Certified bond orders and charges of 1-azabutadiene in the Hubbard model

The molecule is C₃H₅N, with the SMILES C=CC=N. Its four heavy atoms, numbered in that order, have one π orbital each, and the three bonds are 1–2–3–4. The Hamiltonian is H = −t Σ hᵢⱼ + Σ εᵢnᵢ + U Σ nᵢ↑nᵢ↓, where hᵢⱼ = Σσ (c†ᵢσ cⱼσ + h.c.) hops along a bond. Here t = 1 and U = 1, so energies are in units of t. The site energy εᵢ is −0.5 on nitrogen 4, and 0 elsewhere.

Consider the lowest state of this finite lattice model with four π electrons and total spin S = Sᶻ = 0, or the equal mixture if there are several. We bound its expectation values of 10 local operators X, such as h₁₂, n₄, n₃↑n₃↓ and S₁·S₂. A bond's order is ⟨hᵢⱼ⟩/2.

Bounds are rounded outwards (lower ones down, upper ones up). Ratios and percentages come from the printed numbers.

The Hückel levels are −1.712, −0.812, 0.460 and 1.565, so four free electrons close a shell below a gap of 1.272. Atom by atom, the frontier orbitals are (0.58, 0.47, −0.20, −0.63) at −0.812 and (0.63, −0.29, −0.50, 0.52) at 0.460. A numerical eigenvector of spin 0 over 36 determinants shows that the lowest singlet has ⟨H⟩ ≤ −4.1211, against −4.0243 for the best determinant found, a correlation energy of 0.0968. So that singlet's ⟨X⟩ lies between the least and greatest values over all moments that obey its ceiling on ⟨H⟩, make ⟨A†B⟩ a positive semidefinite matrix, and have ⟨A†Z⟩ = 0 for Z = Σnᵢ − 4 and the total Sᶻ and S⁺. They are also invariant under spin rotations. A and B run over 1, cᵢσ, nᵢ, nᵢ↑nᵢ↓, cᵢ↑cᵢ↓ and the spins Sᵢ and the families below, together with adjoints, spin-rotated images and i ↔ j.

level | added | moments | ⟨H⟩ ≥ | room under the ceiling | room/correlation energy | seconds for all X
1 | nᵢ↓cᵢ↑ on the 4 atoms | 68 | −4.1510 | 0.0299 | 31% | 0.6
2 | Sᶻᵢcⱼ↑ + S⁻ᵢcⱼ↓ on the 3 bonds | 102 | −4.1254 | 0.0043 | 4.4% | 0.8
3 | Sᶻᵢcₖ↑ + S⁻ᵢcₖ↓ on the 2 pairs i, k two bonds apart | 128 | −4.1223 | 0.0012 | 1.2% | 0.9
4 | stationarity conditions, ⟨[H, A†B]⟩ = 0, true of any eigenstate, for A and B of the form cᵢ↑ or nᵢ↓cᵢ↑ | 142 | −4.1223 | 0.0012 | 1.2% | 0.9

Each end of each interval on ⟨X⟩ has its own verified certificate.

X | free electrons | level 1 | level 2 | level 3 | level 4 | trial state
h₁₂ | 1.769 | [1.55, 1.84] | [1.683, 1.781] | [1.7127, 1.7623] | [1.7261, 1.7490] | 1.7400
h₂₃ | 0.923 | [0.70, 1.13] | [0.815, 0.976] | [0.8506, 0.9330] | [0.8790, 0.9045] | 0.8896
h₃₄ | 1.707 | [1.54, 1.82] | [1.662, 1.762] | [1.6919, 1.7427] | [1.7070, 1.7279] | 1.7199
h₁₂ − h₂₃ | 0.846 | [0.45, 1.11] | [0.71, 0.96] | [0.7829, 0.9088] | [0.8253, 0.8657] | 0.8504
n₃ | 0.809 | [0.76, 1.03] | [0.836, 0.933] | [0.8584, 0.9078] | [0.8801, 0.8858] | 0.8828
n₄ | 1.298 | [1.02, 1.33] | [1.131, 1.243] | [1.1556, 1.2131] | [1.1785, 1.1892] | 1.1838
n₃↑n₃↓ | 0.164 | [0.091, 0.222] | [0.130, 0.179] | [0.1421, 0.1668] | [0.1486, 0.1599] | 0.1547
n₄↑n₄↓ | 0.421 | [0.17, 0.39] | [0.258, 0.338] | [0.2774, 0.3185] | [0.2886, 0.3064] | 0.2980
S₁·S₂ | −0.293 | [−0.53, 0.51] | [−0.397, −0.342] | [−0.3833, −0.3557] | [−0.3788, −0.3606] | −0.3703
S₂·S₃ | −0.080 | [−0.50, 0.50] | [−0.120, −0.071] | [−0.1045, −0.0800] | [−0.1023, −0.0820] | −0.0912

Level 1 proves that bond 1–2 has a higher order than 2–3 and that atom 4 has a negative π charge. Level 2 proves that the interaction lowers ⟨S₁·S₂⟩ and that atom 3 has a positive π charge. Subtracting level 4's intervals of h₁₂ and h₂₃ would give [0.8216, 0.8700], 1.20 times as wide as bounding the difference itself. Stationarity narrows the intervals by 17% for S₂·S₃ up to 88% for n₃.

A worse trial state raises the ceiling. At level 3 the interval for h₂₃ then grows like this:

ceiling raised by | room | interval | width/√room
0 | 0.0012 | [0.8506, 0.9330] | 2.4
0.001 | 0.0022 | [0.8349, 0.9483] | 2.4
0.003 | 0.0042 | [0.8122, 0.9703] | 2.4
0.02 | 0.0212 | [0.7095, 1.0670] | 2.5

From the first row to the third, the width goes as the room to the power 0.52, near the ½ expected if the least energy at fixed ⟨X⟩ is quadratic in ⟨X⟩.